Lower bounds from smaller clusters, for charges (+2, −1, −1, −1) of masses (3, 1.5, 1, 1) in a plane

Four point charges move in a continuous plane, with H = Σ pᵢ²/2mᵢ + Σᵢ<ⱼ qᵢqⱼ/rᵢⱼ and ħ = 1. Particles 1 to 4 have charges +2, −1, −1, −1 and masses 3, 1.5, 1, 1. E is the bottom of the spectrum, at zero total momentum, with identical particles symmetric in space. Labels such as 12 name groups of particles. Bound E by splitting H.

Bounds are rounded outwards (lower ones down, upper ones up). Gaps, and percentages of them, come from the printed numbers.

If H is split into pieces, E is at least the sum of their ground energies. An attraction −g/r with kinetic energy νk²/2, where the momentum k is conjugate to the separation, has the ground energy −2g²/ν. An isolated pair has ν = 1/mᵢ + 1/mⱼ:
attracting pairs | g | ν | energy alone
12 | 2 | 1 | −8
13, 14 | 2 | 4/3 | −6

Drop the repulsions (23, 24, 34) and divide each particle's kinetic energy equally among its attractions. Rounded down, the pairs get ν₁₂ = 7/9; ν₁₃ = ν₁₄ = 10/9, so E ≥ −2[4/(7/9) + 2 × 4/(10/9)] ≥ −24.686. Better, particle 1 gives all to 12. Then ν₁₂ = ν₁₃ = ν₁₄ = 1, and E ≥ −2[3 × 4/1] = −24.000.

At zero total momentum p₁ can be eliminated, and any combination Σcₙpₙ with cⱼ − cᵢ = 1 (and c₁ = 0) is conjugate to the separation of i and j. A semidefinite program picks
k₁₂ = p₂ + 0.186p₃ + 0.186p₄, ν₁₂ = 0.97
k₁₃ = 0.107p₂ + p₃ + 0.117p₄, ν₁₃ = 1.281
k₁₄ = 0.107p₂ + 0.117p₃ + p₄, ν₁₄ = 1.281
To three decimals, Σνk² is 0.999p₂² + 1.332p₃² + 1.332p₄² + 0.667p₂·p₃ + 0.667p₂·p₄ + 0.667p₃·p₄, and twice the kinetic energy is p₂² + 1.333p₃² + 1.333p₄² + 0.667p₂·p₃ + 0.667p₂·p₄ + 0.667p₃·p₄. Unrounded, the latter minus the former is positive semidefinite. So E ≥ −2[4/0.97 + 2 × 4/1.281] ≥ −20.738.

A triple can also keep part of a repulsion. Each takes a positive part of the kinetic form, which fixes its three ν (rounded here, with their shares of the isolated values; the rest of each is spent in triples that lack that pair). Its energy is at least inf (hφ)/φ for its Hamiltonian h and any φ > 0 (Barta). Here log φ is a polynomial of 255 terms in compactified distances, and Bernstein expansions verify the infimum. With optimized shares:
123 (and likewise 124): potential −1/r₁₂ − 1.1/r₁₃ + 1/r₂₃, with ν₁₂ = 0.4993 (50%), ν₁₃ = 0.6858 (51%), ν₂₃ = 0.6585 (40%). Its pair 12 alone would have −4.006, and the triple is above −4.4076.
134: potential −0.9/r₁₃ − 0.9/r₁₄ + 1/r₃₄, with ν₁₃ = 0.6430 (48%), ν₁₄ = 0.6430 (48%), ν₃₄ = 0.7713 (39%). Its pair 13 alone would have −2.519, and the triple is above −2.6884.
So E ≥ −2 × 4.4076 − 2.6884 ≥ −11.504.

From above, 200 correlated Gaussians give E ≤ −10.975, in ball arithmetic. Relative to that energy:
pieces | E ≥ | gap | seconds
pairs, equal shares | −24.686 | 125% | –
pairs, tuned shares | −24.000 | 119% | –
pairs, mixed momenta | −20.738 | 89% | 0.02
triples | −11.504 | 4.8% | 79
Thus −11.504 ≤ E ≤ −10.975, from the row for triples. Triples close 95% of the gap that pairs leave.

The rest is uncertified. The triples' own trial energies add up to −11.385, so up to about 22% of their gap comes from bounding them, and the rest from the splitting. With the repulsions dropped, the best triples would give about −20.6. In the Gaussian state the repulsion is 4.74 (23, 24) and 1.61 (34), or 65% of the pairs' gap of 9.763. Each triple's mean in that state exceeds its bound. The last column is the loss, relative to |E|, of the best splitting without that triple and its copies.
triple | mean | excess, over all copies | loss without it
123 (×2) | −4.2280 | 0.3592 | 54%
134 | −2.5194 | 0.1690 | 19%

The relaxations' optimal ⟨1/r⟩, beside the Gaussian state's:
pairs | coupling | pairs' optimum | triples' optimum | Gaussians
12 | −2 | 8.25 | 6.7 | 6.92
13, 14 | −2 | 6.25 | 3.7 | 3.61
23, 24 | +1 | dropped | 2.1 | 2.37
34 | +1 | dropped | 1.4 | 1.61